Bounds on ground-state correlations in the t–J model on a chain with four-rings and five sites per cell at n = 4/5

Spin-½ electrons move on an infinite one-dimensional lattice with sites A, B, C, D and E in each cell, and the operators c are projected so that no site is doubly occupied. Each cell's bonds, with the far end's cell offset in brackets, are of three types:
  α: A–E, E–A(1)
  β: B–D, C–D
  γ: D–E, E–D(1)
Coordination numbers are 2 for A, 1 for B and C, and 4 for D and E.

  H = Σ_bonds [−t T_ij + J(S_i·S_j − (1/4) n_i n_j)],

with T_ij = Σ_σ (c†_iσ c_jσ + h.c.), n_i = n_i↑ + n_i↓ and S_i the spin at i. Here t = 1 and J = 1. There are n = 4/5 electrons per site, or 4 per cell, and e is the ground-state energy per site. What can be proved about ⟨n(B0) n(D0)⟩ and ⟨n(A0)⟩ and about other local means, in any ground state averaged over the translations and point symmetries of H? Sites are named by position, so B1 is site B of cell 1.

Bounds and proved ranges are rounded outwards (lower ends down, upper ends up), and a tiny safety margin can shift even round values. Percentages and ratios come from the printed numbers.

Averaging also over spin rotations changes none of the means bounded here. The state's expectation values (moments) have the given density, and obey four more kinds of constraint. Minimizing and maximizing a mean over all symmetric moments that do so is a semidefinite program, whose dual certifies the range.

Positivity: ⟨O†O⟩ ≥ 0 for every O on one bond, and for all linear combinations of the following. Operators are taken from windows: those of radius 0 to 3, counted in bonds, around the sites E0 A1 B1 C1 D1 E1 hold 6, 10, 16 and 20 sites. The largest supplies c_i. That of radius 0 supplies S_i; n_i; c†_i c_j; c_i c_j; ñ_i c_j; S_i c_j; S_i S_j; S_i c_l; ñ_i c_l. Here a pair i, j is a bond; l is two bonds from i; ñ_i = n_i − 2/3. Adjoints and all spin components are included. Positivity is also imposed for all O on the sites E0 A1 B1 D1 E1. These involve 671 moments and give e ≥ −0.8747.

Energy: a ground state lies below every trial state. Uncorrelated sites, filled at random, have energy −0.192. A Fermi sea with one fixed spin direction on each site (hardly any net spin, densities that differ by up to 0.80 on equivalent sites) gives e ≤ −0.5999. Matrix-product states of bond dimension 16, 40 and 100 give e ≤ −0.7973, −0.8076 and −0.8134. So the moments' energy is held below −0.8134.

Stationarity: ⟨[H, O]⟩ = 0 for every number-conserving O. A search among O of low degree gave 14 independent equations with no new moments, raising the bound to −0.8740. Of three simple examples, the two most violated without stationarity follow. We write S_ij = ½ c†_i σ c_j + h.c. (σ being the Pauli matrices).
O = Σ_σ c†_iσ c_jσ − h.c., with i = D0, j = B0, gives after merging equivalent terms
  −2⟨n(B0)⟩ + 2⟨n(D0)⟩ − ⟨T(B0,C0)⟩ − 2⟨T(B0,E0)⟩ − 0.25⟨n(B0) T(C0,D0)⟩ + 0.5⟨n(D0) T(B0,C0)⟩ + ⟨S(B0)·S(C0,D0)⟩ − 2⟨S(D0)·S(B0,C0)⟩ + ⟨n(D0) T(B0,E0)⟩ − 0.5⟨n(E0) T(B0,D0)⟩ − 4⟨S(D0)·S(B0,E0)⟩ + 2⟨S(E0)·S(B0,D0)⟩ = 0.
From the best trial state's unrounded means these terms are about −1.521, 1.532, −0.471, 0.043, −0.111, 0.231, −0.329, 0.654, −0.036, −0.193, 0.261 and −0.060, which cancel to three decimals. Without stationarity, the moments found at the lowest and highest ⟨n(B0) n(D0)⟩ make it −0.94 and 0.15.
O = Σ_σ c†_iσ c_jσ − h.c., with i = E1, j = D1, gives after merging equivalent terms
  −2⟨n(D1)⟩ + 2⟨n(E1)⟩ − ⟨T(A1,D1)⟩ + 2⟨T(B1,E1)⟩ − ⟨T(D1,A2)⟩ − ⟨T(D1,D2)⟩ + ⟨T(E0,E1)⟩ − 0.25⟨n(A1) T(D1,E1)⟩ + 0.5⟨n(E1) T(A1,D1)⟩ + ⟨S(A1)·S(D1,E1)⟩ − 2⟨S(E1)·S(A1,D1)⟩ + 0.5⟨n(B1) T(D1,E1)⟩ − ⟨n(D1) T(B1,E1)⟩ − 2⟨S(B1)·S(D1,E1)⟩ + 4⟨S(D1)·S(B1,E1)⟩ + 0.5⟨n(E1) T(D1,A2)⟩ − 0.25⟨n(A2) T(D1,E1)⟩ − 2⟨S(E1)·S(D1,A2)⟩ + ⟨S(A2)·S(D1,E1)⟩ − 0.25⟨n(D1) T(E1,D2)⟩ + 0.5⟨n(E1) T(D1,D2)⟩ + ⟨S(D1)·S(E1,D2)⟩ − 2⟨S(E1)·S(D1,D2)⟩ + 0.25⟨n(E0) T(D1,E1)⟩ − 0.5⟨n(D1) T(E0,E1)⟩ − ⟨S(E0)·S(D1,E1)⟩ + 2⟨S(D1)·S(E0,E1)⟩ = 0.
Without stationarity, the moments found at the lowest and highest ⟨n(B0) n(D0)⟩ make it 0.75 and −0.23.

Stability: the state is a ground state of H − μN for some chemical potential μ, so ⟨O†[H − μN, O]⟩ ≥ 0. This is imposed for linear combinations of one-site operators from the window of radius 0. Since μ is unknown, they have to conserve N. For Hermitian O it is the sum rule ⟨[O, [H, O]]⟩ ≥ 0:
  O = n(B0) gives ⟨T(B0,D0)⟩ ≥ 0;
  O = Sᶻ(B0) gives 0.25⟨T(B0,D0)⟩ − (2/3)⟨S(B0)·S(D0)⟩ ≥ 0.

The table has the proved ranges as constraints are added, and then as some are weakened again.
constraints | ⟨n(B0) n(D0)⟩ | ⟨n(A0)⟩ | seconds
single bonds and energy | 0.103 to 1.000 | 0.000 to 1.000 | 0.1
positivity and energy | 0.274 to 0.865 | 0.475 to 1.000 | 4
+ stationarity | 0.350 to 0.853 | 0.510 to 1.000 | 4
+ stability | 0.350 to 0.853 | 0.510 to 1.000 | 4
all four, with the mean-field ceiling −0.5999 | 0.241 to 1.000 | 0.183 to 1.000 | 4
no energy ceiling | 0.191 to 1.000 | 0.178 to 1.000 | 4
no energy ceiling and no stability | 0.181 to 1.000 | 0.174 to 1.000 | 3
For ⟨n(B0) n(D0)⟩, stationarity narrows the range by 15%. With no ceiling it is 1.6 times as wide. For ⟨n(A0)⟩, stationarity narrows the range by 6.7%. With no ceiling it is 1.7 times as wide.

With all constraints, the proved ranges are these, beside uncertified values.
mean | bonds apart | proved range | best trial state | mean field
⟨n(A0)⟩ | 0 | 0.510 to 1.000 | 0.865 | 1.000
⟨n(B0)⟩ | 0 | 0.593 to 0.976 | 0.760 | 0.600
⟨n(E0)⟩ | 0 | 0.545 to 1.000 | 0.848 | 1.000
⟨n(D0)⟩ | 0 | 0.605 to 0.906 | 0.766 | 0.800
⟨T(E0,A1)⟩ | 1 | −0.001 to 0.655 | 0.233 | 0.000
⟨T(B0,D0)⟩ | 1 | 0.099 to 0.641 | 0.450 | 0.400
⟨T(E0,D1)⟩ | 1 | −0.001 to 0.532 | 0.183 | 0.000
⟨T(E0,E1)⟩ | 2 | −0.417 to 0.589 | 0.074 | 0.000
⟨S(E0)·S(A1)⟩ | 1 | −0.500 to −0.041 | −0.301 | −0.250
⟨S(E0)·S(D1)⟩ | 1 | −0.359 to 0.047 | −0.120 | −0.200
⟨S(B0)·S(D0)⟩ | 1 | −0.407 to 0.026 | −0.271 | −0.100
⟨n(B0) n(D0)⟩ | 1 | 0.350 to 0.853 | 0.531 | 0.400
⟨n(E0) n(A1)⟩ | 1 | 0.249 to 1.000 | 0.722 | 1.000
⟨n(E0) n(D1)⟩ | 1 | 0.361 to 0.817 | 0.646 | 0.800
⟨n(E0) n(B1)⟩ | 2 | 0.476 to 0.747 | 0.642 | 0.600
⟨n(A0) n(D0)⟩ | 2 | 0.414 to 0.831 | 0.667 | 0.800

The sign of the spin correlation is antiferromagnetic for ⟨S(E0)·S(A1)⟩, and left open for ⟨S(E0)·S(D1)⟩ and ⟨S(B0)·S(D0)⟩. The energy itself is known to 9.8% of the 0.6214 gained over the uncorrelated sites: −0.8740 ≤ e ≤ −0.8134.